Bounds on ground-state correlations in the spinless t–V model on a chain with triangles, hexagons and four sites per cell at n = 1/2

Spinless fermions move on an infinite one-dimensional lattice with sites A, B, C and D in each cell. Each cell's bonds, with the far end's cell offset in brackets, are of four types:
  α: A–C, A–D
  β: C–D
  γ: A–A(1)
  δ: B–D(1), C–B(1)
Coordination numbers are 4 for A, 2 for B, and 3 for C and D.

  H = Σ_bonds [−t T_ij + V q_i q_j],

with T_ij = c†_i c_j + h.c. and q_i = n_i − ½. Here t = 1 and V = 4. There are n = 1/2 fermions per site, or 2 per cell, and e is the ground-state energy per site. What can be proved about ⟨q(C0) q(B1)⟩ and ⟨q(B0)⟩ and about other local means, in any ground state averaged over the translations and point symmetries of H? Sites are named by position, so B1 is site B of cell 1.

Bounds and proved ranges are rounded outwards (lower ends down, upper ends up). Percentages and ratios come from the printed numbers.

The state's expectation values (moments) have the given density, and obey four more kinds of constraint. Minimizing and maximizing a mean over all symmetric moments that do so is a semidefinite program, whose dual certifies the range.

Positivity: ⟨O†O⟩ ≥ 0 for every O on one bond, and for all linear combinations of the following. Operators are taken from windows: those of radius 0 to 3, counted in bonds, around the sites C0 D0 hold 2, 5, 9 and 17 sites. The largest supplies c_i. That of radius 2 supplies n_i; c†_i c_j; c_i c_j; q_i c_j; q_i c_l. Here a pair i, j is a bond; l is two bonds from i. Adjoints are included. Positivity is also imposed for all O on the sites A0 B0 A1 C1 D1. These involve 619 moments and give e ≥ −1.425.

Energy: a ground state lies below every trial state. Uncorrelated sites, filled at random, have energy 0. A Hartree–Fock state in a doubled cell (densities that differ by up to 0.86 on equivalent sites) gives e ≤ −1.279. Matrix-product states of bond dimension 16 and 40 give e ≤ −1.294 and −1.295. So the moments' energy is held below −1.295.

Stationarity: ⟨[H, O]⟩ = 0 for every number-conserving O. A search among O of low degree gave 20 independent equations with no new moments, raising the bound to −1.423. Examples follow.
O = c†_i c_j − h.c., with i = C1, j = A1, gives after merging equivalent terms
  −2⟨q(A1)⟩ + 2⟨q(C1)⟩ − ⟨T(A1,C1)⟩ + ⟨T(C1,D1)⟩ − ⟨T(A1,B2)⟩ + ⟨T(C1,A2)⟩ + ⟨T(A0,C1)⟩ − 4⟨q(A2) T(A1,C1)⟩ + 4⟨q(B2) T(A1,C1)⟩ − 4⟨q(A0) T(A1,C1)⟩ = 0.
From the best trial state's unrounded means these terms are about 0.02, −0.02, −0.32, 0.14, 0.03, −0.01, −0.002, 0.03, 0.11 and 0.03, with sum 0.01. Without stationarity, the moments found at the lowest and highest ⟨q(C0) q(B1)⟩ make it −0.08 and 0.17.
O = c†_i c_j − h.c., with i = D2, j = B1, gives after merging equivalent terms
  −2⟨q(B1)⟩ + 2⟨q(C2)⟩ − ⟨T(B1,A2)⟩ − ⟨T(B1,C2)⟩ + ⟨T(C0,D2)⟩ + 4⟨q(A2) T(B1,D2)⟩ + 4⟨q(C2) T(B1,D2)⟩ − 4⟨q(C0) T(B1,D2)⟩ = 0.
From the best trial state's unrounded means these terms are about −0.060, −0.021, 0.031, 0.034, −0.013, −0.022, 0.007 and −0.038, with sum −0.082. Without stationarity, the moments found at the lowest and highest ⟨q(C0) q(B1)⟩ make it −0.02 and 0.14.

Stability: the state is a ground state of H − μN for some chemical potential μ, so ⟨O†[H − μN, O]⟩ ≥ 0. This is imposed for linear combinations of one-site operators from the window of radius 2. Since μ is unknown, they have to conserve N. For Hermitian O it is the sum rule ⟨[O, [H, O]]⟩ ≥ 0:
  O = q(C0) gives ⟨T(A0,C0)⟩ + ⟨T(C0,D0)⟩ + ⟨T(C0,B1)⟩ ≥ 0.

The table has the proved ranges as constraints are added, and then as some are weakened again.
constraints | ⟨q(C0) q(B1)⟩ | ⟨q(B0)⟩ | seconds
single bonds and energy | −0.250 to 0.250 | −0.500 to 0.500 | <0.1
positivity and energy | −0.240 to −0.094 | −0.288 to 0.359 | 1
+ stationarity | −0.226 to −0.105 | −0.197 to 0.285 | 2
+ stability | −0.226 to −0.105 | −0.197 to 0.285 | 2
all four, with the mean-field ceiling −1.279 | −0.229 to −0.098 | −0.213 to 0.304 | 2
no energy ceiling | −0.250 to 0.250 | −0.498 to 0.497 | 1
no energy ceiling and no stability | −0.250 to 0.250 | −0.500 to 0.499 | 1
For ⟨q(C0) q(B1)⟩, stationarity narrows the range by 17%. With no ceiling it is 4.1 times as wide. For ⟨q(B0)⟩, stationarity narrows the range by 26%. With no ceiling it is 2.1 times as wide.

With all constraints, the proved ranges are these, beside uncertified values.
mean | bonds apart | proved range | best trial state | mean field
⟨q(B0)⟩ | 0 | −0.197 to 0.285 | 0.030 | 0.007
⟨q(A0)⟩ | 0 | −0.129 to 0.143 | −0.009 | −0.011
⟨q(C0)⟩ | 0 | −0.175 to 0.129 | −0.010 | 0.002
⟨T(C0,B1)⟩ | 1 | 0.226 to 0.661 | 0.550 | 0.547
⟨T(A0,C0)⟩ | 1 | −0.029 to 0.572 | 0.322 | 0.297
⟨T(A0,A1)⟩ | 1 | −0.122 to 0.659 | 0.237 | 0.170
⟨T(C0,D0)⟩ | 1 | −0.130 to 0.648 | 0.137 | 0.067
⟨T(D0,A1)⟩ | 2 | −0.339 to 0.306 | −0.002 | 0.002
⟨T(C0,D2)⟩ | 2 | −0.256 to 0.278 | −0.013 | −0.007
⟨T(D0,B1)⟩ | 2 | −0.293 to 0.232 | −0.034 | −0.027
⟨T(C0,A1)⟩ | 2 | −0.286 to 0.265 | −0.009 | 0.001
⟨q(C0) q(B1)⟩ | 1 | −0.226 to −0.105 | −0.182 | −0.189
⟨q(A0) q(A1)⟩ | 1 | −0.246 to −0.013 | −0.170 | −0.192
⟨q(A0) q(C0)⟩ | 1 | −0.200 to 0.008 | −0.144 | −0.184
⟨q(C0) q(D0)⟩ | 1 | −0.219 to 0.155 | 0.057 | 0.139
⟨q(C0) q(A1)⟩ | 2 | −0.124 to 0.203 | 0.116 | 0.161

The ranges exclude none of the mean-field values. The energy itself is known to 9.9% of the 1.295 gained over the uncorrelated sites: −1.423 ≤ e ≤ −1.295.